A waveguide of width 4 with three bulges

x | 0 | 2 | 6 | 12 | 14 | 15 | 18 | 24 | 25 | 29 | 31 | 33 | 35
ceiling | 4 | 2 | 4 | 5 | 3 | 3 | 5 | 6 | 5 | 6 | 2 | 2 | 0
floor | 0 | 0 | 1 | 2 | 0 | 1 | 1 | 0 | 1 | 1 | −1 | −3 | −4

Two hard walls run straight between these heights, and level beyond them. Bound the eigenvalues λₙ of −∇² below the continuum.

Bounds are rounded outwards (lower ones down, upper ones up), and all levels with the potential V are rounded down. Gaps and percentages come from the printed numbers.

The continuum's edge is π²/16 = 0.6168503. A cross-section of width w costs at least V = π²/w², so the lowest level of −f″ + Vf is a lower bound. Trial states f(x) times the local transverse ground state instead see W = V + (π²(a² + ab + b²)/3 + (a − b)²/4)/w², where a and b are the floor's and ceiling's slopes. So every level of −f″ + Wf is an upper bound (Born–Huang).

x | w | a, b | Ww²
0 to 2 | 4 to 2 | 0, −1 | 4π²/3 + 1/4 = 13.41
2 to 6 | 2 to 3 | 1/4, 1/2 | 55π²/48 + 1/64 = 11.32
6 to 12 | 3 | 1/6, 1/6 | 37π²/36 = 10.14
12 to 14 | 3 | −1, −1 | 2π² = 19.74
14 to 15 | 3 to 2 | 1, 0 | 4π²/3 + 1/4 = 13.41
15 to 18 | 2 to 4 | 0, 2/3 | 31π²/27 + 1/9 = 11.44
18 to 24 | 4 to 6 | −1/6, 1/6 | 109π²/108 + 1/36 = 9.989
24 to 25 | 6 to 4 | 1, −1 | 4π²/3 + 1 = 14.16
25 to 29 | 4 to 5 | 0, 1/4 | 49π²/48 + 1/64 = 10.09
29 to 31 | 5 to 3 | −1, −2 | 10π²/3 + 1/4 = 33.15
31 to 33 | 3 to 5 | −1, 0 | 4π²/3 + 1/4 = 13.41
33 to 35 | 5 to 4 | −1/2, −1 | 19π²/12 + 1/16 = 15.69

At the energy edge − κ², the solution that decays on the left starts with f′/f = κ. By Sturm, a level lies lower exactly if f has a node or ends with f′/f < −κ. In unit steps, integrate with each step's least V at κ = 0.46, and with its largest W at κ = 0.28. The integration carries unrounded values.

to x | w there | least V | f′/f | largest W | f′/f
1 | 3 | 0.617 | 0.460 | 1.490 | 0.833
2 | 2 | 1.097 | 0.745 | 3.352 | 1.639
3 | 9/4 | 1.950 | 1.192 | 2.831 | 1.520
4 | 5/2 | 1.579 | 1.095 | 2.237 | 1.318
5 | 11/4 | 1.305 | 0.969 | 1.812 | 1.147
6 | 3 | 1.097 | 0.856 | 1.497 | 1.001
7 | 3 | 1.097 | 0.836 | 1.127 | 0.812
8 | 3 | 1.097 | 0.832 | 1.127 | 0.777
9 | 3 | 1.097 | 0.832 | 1.127 | 0.769
10 | 3 | 1.097 | 0.832 | 1.127 | 0.768
11 | 3 | 1.097 | 0.831 | 1.127 | 0.767
12 | 3 | 1.097 | 0.831 | 1.127 | 0.767
13 | 3 | 1.097 | 0.831 | 2.193 | 1.238
14 | 3 | 1.097 | 0.831 | 2.193 | 1.283
15 | 2 | 1.097 | 0.831 | 3.352 | 1.662
16 | 8/3 | 1.388 | 0.968 | 2.861 | 1.530
17 | 10/3 | 0.888 | 0.754 | 1.609 | 1.086
18 | 4 | 0.617 | 0.558 | 1.030 | 0.780
19 | 13/3 | 0.526 | 0.439 | 0.624 | 0.491
20 | 14/3 | 0.453 | 0.339 | 0.532 | 0.325
21 | 5 | 0.395 | 0.245 | 0.459 | 0.182
22 | 16/3 | 0.347 | 0.149 | 0.400 | 0.030
23 | 17/3 | 0.307 | 0.041 | 0.351 | −0.164
24 | 6 | 0.274 | −0.092 | 0.311 | −0.499
25 | 4 | 0.274 | −0.254 | 0.885 | −0.341
26 | 17/4 | 0.546 | −0.157 | 0.631 | −0.375
27 | 9/2 | 0.487 | −0.091 | 0.559 | −0.566
28 | 19/4 | 0.437 | −0.065 | 0.498 | −1.425
29 | 5 | 0.395 | −0.080 | 0.447 | node
30 | 4 | 0.395 | −0.099 | 2.072 | –
31 | 3 | 0.617 | 0.109 | 3.683 | –
32 | 4 | 0.617 | 0.279 | 1.490 | –
33 | 5 | 0.395 | 0.210 | 0.838 | –
34 | 9/2 | 0.395 | 0.164 | 0.775 | –
35 | 4 | 0.487 | 0.211 | 0.981 | –

The first ends above −0.46 with no node, so no level is below 0.4052. The second has a node, so λ₁ ≤ 0.5385. These and finer steps give these levels, where with V only the first is a bound:

step | levels with V | with W
1 | 0.4108, 0.5293, 0.61448 | 0.5353
1/4 | 0.4396, 0.5788 | 0.4927
1/32 | 0.4491, 0.5929 | 0.4819

Cutting off a lead 1.5 widths down with a Robin wall of coefficient κ leaves a tail that costs at least its threshold minus κ². So λₙ is at least the smaller of that and the cut region's n-th level, which finite elements bound by Lehmann–Goerisch. The same functions, with tails that decay at the rate κ, give upper bounds. Binding is the edge minus the upper bound.

n | κ | lower | upper | binding/edge | gap/binding
1 | 0.3831 | 0.470028 | 0.470031 | 23.8% | 0.0020%

Neumann cuts at x = 0 and 35 leave level 2 at or above 0.6936, so exactly one level lies below the edge. Of the binding energy of λ₁, in steps of 1/32, V gives 114%, and W gives 92%. The stepped V also has one spurious level.